Gap at charge neutrality of a Dirac cone in a hexagonal superlattice with plane group p31m

In the infinite plane, H = σ·p + U + mσz with p = −i∇ and

U = −0.4 C₁
m = 0.1 + 0.3 C₂
C₁ = sin(2x − y) − sin(x − 2y) − sin(x + y)
C₂ = cos 2x + cos 2y + cos(2x − 2y)

The coordinates are the phases of the reciprocal basis vectors b₁ and b₂, the second anticlockwise of the first, and energies are in units of ħ|b₁| times the cone's velocity. Reciprocal vectors G = (h, j) have integer entries, and |G|² = h² + hj + j². Number the bands in order as …, −1, 1, …, continuing from the bare cones. Bound Δ = min E₁(k) − max E₋₁(k).

Bounds, including those on ‖W‖ and |k| below, are rounded outwards (lower ones down, upper ones up). Percentages and bounds on Δ come from the printed numbers.

Subdivision bounds the two entries of W = U + mσz: −1.1 ≤ 0.1 − 0.4 C₁ + 0.3 C₂ ≤ 1.45 and −1.45 ≤ −0.1 − 0.4 C₁ − 0.3 C₂ ≤ 1.1. So ‖W‖ ≤ 1.45.

H has no lowest level, so a truncated matrix A gives no bound by itself. In the window |E| < 0.58, and for |k| ≤ 0.578, an omitted wave keeps a margin d = |G| − 0.578 − 1.45 − 0.58. If every d is positive, the omitted block of H − E has an inverse between ±1/d, even while W is being switched on. So by the Schur complement, with N states kept, bands −1 and 1 lie between levels N/2 and N/2 + 1 of A − R and the same levels of A + R, where R = Σ W|p⟩⟨p|W/d over the omitted states. A bound counts only if it falls inside the window. Where a coarse search puts the edges:

states | least d | E₋₁ at Γ, in A | certified | E₁ at Γ, in A | certified
14 | (√3 − 0.578) − 2.03 ≈ −0.88 | −0.1000 | no bound | 0.1000 | no bound
38 | (√7 − 0.578) − 2.03 ≈ 0.04 | −0.0720 | not both in the window | 0.0720 | not both in the window
86 | (√13 − 0.578) − 2.03 ≈ 1.00 | −0.0730 | [−0.0750, −0.0708] | 0.0730 | [0.0708, 0.0750]
170 | (√25 − 0.578) − 2.03 ≈ 2.39 | −0.07318 | [−0.07323, −0.07312] | 0.07318 | [0.07312, 0.07323]

In A, E₋₁ is too low with 14 states and too high with 38 or 86 states, and E₁ is too low with 38 or 86 states and too high with 14 states. The lattice's symmetries, with the spin turned to match and time reversed for each reflection, leave 1/6 of the zone, a quadrilateral with corners Γ = (0, 0), M = (1/2, 0), M′ = (0, 1/2) and K = (1/3, 1/3).

k | bare cones | E₋₁ | E₁
Γ | 0, 0 | [−0.074, −0.073] | [0.073, 0.074]
M | −0.50, 0.50 | [−0.438, −0.437] | [0.437, 0.438]
K | −0.58, 0.58 | [−0.502, −0.500] | [0.500, 0.502]

A is affine in k. On a triangle, the top Ritz value of A + R in the centre's states up to band −1 is convex, and so greatest at a corner. Six triangles give E₋₁ ≤ −0.029:

corners | top Ritz value there
Γ, (0, 1/4), (1/6, 1/6) | −0.029, −0.223, −0.255
Γ, (1/4, 0), (1/6, 1/6) | −0.029, −0.223, −0.255
(0, 1/4), M′, (1/6, 1/6) | −0.230, −0.432, −0.247
(1/6, 1/6), M′, K | −0.259, −0.415, −0.485
(1/6, 1/6), M, K | −0.259, −0.416, −0.485
(1/4, 0), M, (1/6, 1/6) | −0.230, −0.432, −0.247

For E₁, add to A − R a large multiple of the projector on the centre's states up to band −1. By its rank, the least eigenvalue is still at most the level that bounds E₁. That is concave, and so least at a corner. Six triangles give E₁ ≥ 0.029:

corners | least eigenvalue there
Γ, (0, 1/4), (1/6, 1/6) | 0.029, 0.223, 0.255
Γ, (1/4, 0), (1/6, 1/6) | 0.029, 0.223, 0.255
(0, 1/4), M′, (1/6, 1/6) | 0.230, 0.432, 0.247
(1/6, 1/6), M′, K | 0.259, 0.415, 0.485
(1/6, 1/6), M, K | 0.259, 0.415, 0.485
(1/4, 0), M, (1/6, 1/6) | 0.230, 0.432, 0.247

Conversely, E₋₁ ≥ −0.07323 at Γ and E₁ ≤ 0.07323 there too, so Δ ≤ 0.14646. The slack is the distance to that, as a share of its size. Now bisect the worst cell repeatedly, each half keeping its parent's bound if that is better.

triangles | max E₋₁ ≤ | min E₁ ≥ | Δ ≥ | slack | time
6 + 6 | −0.029 | 0.029 | 0.058 | 60% | 0.6 s
24 + 24 | −0.07278 | 0.07278 | 0.14556 | 0.61% | 2.7 s
100 + 100 | −0.07312 | 0.07312 | 0.14624 | 0.15% | 12 s

So 0.14624 ≤ Δ ≤ 0.14646. Discarding the cells whose bounds rule them out puts the maximum within 0.0091 of Γ and the minimum within 0.0091 of Γ, up to symmetry.